Is there a gap in a chain of 4 species with biased exchange?

Each site of an infinite chain has the states |0⟩, |1⟩, |2⟩, |3⟩, and H = Σhᵢ, where hᵢ acts on 2 consecutive sites as P₁ + P₂ + P₃ + P₄ + P₅ + P₆ + (1/4)P₇, with orthogonal projectors on
P₁: |01⟩ − 2|10⟩
P₂: |02⟩ − 2|20⟩
P₃: |03⟩ − 2|30⟩
P₄: |12⟩ − 4|21⟩
P₅: 2|13⟩ − 3|31⟩
P₆: |23⟩ − 3|32⟩
P₇: |33⟩
Bound Δ, the infimum of the positive spectrum over all finite defects and domain walls between zero-energy states.

All bounds are rounded outwards (lower ones down, upper ones up). The percentage after “at least” comes from the printed bounds, and is rounded down.

The moves conserve the counts N(1), N(2) and N(3). Up to period 3, the repeating patterns on which no term acts are 0, 1 and 2.

Upper bounds. H maps a finite defect in such patterns only to other shapes and positions of it, and any positive level among these is at least Δ (z is the Bloch phase per step, tried at ±1). A search of hundreds of defects for low levels gave these examples:
- …111 2 111… only hops, in steps of 1. On it 17H = 17 − 4z − 4z⁻¹. At z = 1 this is 9/17.
- …000 1 000… only hops, in steps of 1. On it 5H = 5 − 2z − 2z⁻¹. At z = 1 this is 1/5.
- …111 3 111… only hops, in steps of 1. On it 13H = 13 − 6z − 6z⁻¹. At z = 1 this is 1/13.

On 3 sites, h₁+h₂ splits the strings on which it acts into connected classes. Those with the lowest nonzero levels are:
001 010 100 (and 4 more with this spectrum): [[1,−2,0], [−2,5,−2], [0,−2,4]]/5, eigenvalues 0, 3/5, 7/5
033 303 330: [[9,−8,0], [−8,20,−8], [0,−8,21]]/20, characteristic polynomial 400x³ − 1000x² + 661x − 93, eigenvalues 0.192, 0.804, 1.50
113 131 311: [[4,−6,0], [−6,13,−6], [0,−6,9]]/13, eigenvalues 0, 7/13, 19/13
123 132 213 231 312 321: [[351,−663,−520,0,0,0], [−663,2669,0,0,−1020,0], [−520,0,2760,−1020,0,0], [0,0,−1020,1751,0,−663], [0,−1020,0,0,1660,−520], [0,0,0,−663,−520,4069]]/2210, characteristic polynomial x(x − 2)(34x² − 68x + 25)², eigenvalues 0, (34 − 3√34)/34 (×2), (34 + 3√34)/34 (×2), 2
133 313 331: [[29,−24,0], [−24,52,−24], [0,−24,49]]/52, characteristic polynomial 2704x³ − 6760x² + 4325x − 557, eigenvalues 0.172, 0.770, 1.56
233 323 332: [[7,−6,0], [−6,20,−6], [0,−6,23]]/20, characteristic polynomial 400x³ − 1000x² + 689x − 107, eigenvalues 0.219, 0.863, 1.42
333: 1/2

Lower bounds. Let εₘ be the least nonzero level of m consecutive terms with open ends. Terms more than 1 apart commute, so their products are ≥ 0, and ‖h‖ ≤ 1. Squaring the block and adding its translates, as Knabe did, then gives Δ ≥ (mεₘ − 1)/(m − 1), which no length below makes positive. A semidefinite program also finds a γ for which H² − γH splits into positive m-term pieces and positive distant products, so Δ ≥ γ.
m | largest matrix | εₘ ≥ | in the class of | unknowns in the program | γ | seconds
2 | 6 | 0.1717 | 133 | 7 | 0.0769230 | 0.07
3 | 24 | 0.1372 | 1133 | – | not run | 0.03
4 | 60 | 0.1189 | 11133 | – | not run | 0.08
5 | 180 | 0.1081 | 111133 | – | not run | 0.3

A short certificate, checked exactly, is M = {h₁,h₂} + ΣᵢΣ_P aᵢ(P) g(P) Pᵢ ≥ 0, where h = Σg(P) P:
projector | g | a₁, a₂ | g − Σa
P₁, P₂, P₄ | 1 | 2/3, 10/39 | 1/13
P₃ | 1 | 1/2, 11/26 | 1/13
P₅ | 1 | 6/13, 6/13 | 1/13
P₆ | 1 | 1/4, 35/52 | 1/13
P₇ | 1/4 | −1/3, 79/156 | 1/13
The anticommutators have total weight 1 at distance 1, as in H², and farther terms commute and have products ≥ 0. So the translates of M add up to at most H² − (1/13)H, and Δ ≥ 1/13. On the tightest classes of connected states on which a term acts, M is
001 010 100 (and 3 more with this spectrum): [[50,−178,156], [−178,642,−572], [156,−572,520]]/975, characteristic polynomial x(24375x² − 30300x + 224), eigenvalues 0, 0.00744, 1.24
003 030 300: [[55,−162,104], [−162,493,−338], [104,−338,260]]/650, characteristic polynomial x(32500x² − 40400x + 1407), eigenvalues 0, 0.0359, 1.21
012 021 102 120 201 210: characteristic polynomial x(13x − 38)(24375x² − 30300x + 224)², eigenvalues 0, 0.00744 (×2), 1.24 (×2), 38/13
013 031 103 130 301 310: eigenvalues 0, 0.0374, 0.0600, 1.22, 1.29, …
023 032 203 230 302 320: [[1877,−2511,−3016,1248,936,0], [−2511,8313,936,0,−4992,1248], [−3016,936,7316,−4128,0,936], [1248,0,−4128,4083,936,−4329], [936,−4992,0,936,6016,−6104], [0,1248,936,−4329,−6104,14587]]/7800, eigenvalues 0, 0.0623, 0.0885, 1.30, 1.33, …
033 303 330: eigenvalues 0.0359, 0.290, 1.46
113 131 311: [[24,−60,36], [−60,150,−90], [36,−90,54]]/169, eigenvalues 0 (×2), 228/169
123 132 213 231 312 321: eigenvalues 0, 0.00802, 0.0140, 1.58, 1.62, …
133 313 331: [[3427,−3816,1728], [−3816,7200,−5256], [1728,−5256,4724]]/8112, eigenvalues 0.00387, 0.275, 1.61
223 232 322: [[175,−603,234], [−603,2108,−897], [234,−897,585]]/2600, eigenvalues 0, 0.0689, 1.03
233 323 332: eigenvalues 0.0429, 0.253, 1.35

The certificate meets the last defect's level, so Δ = 1/13 exactly. The level ε₅ exceeds Δ by at least 40%.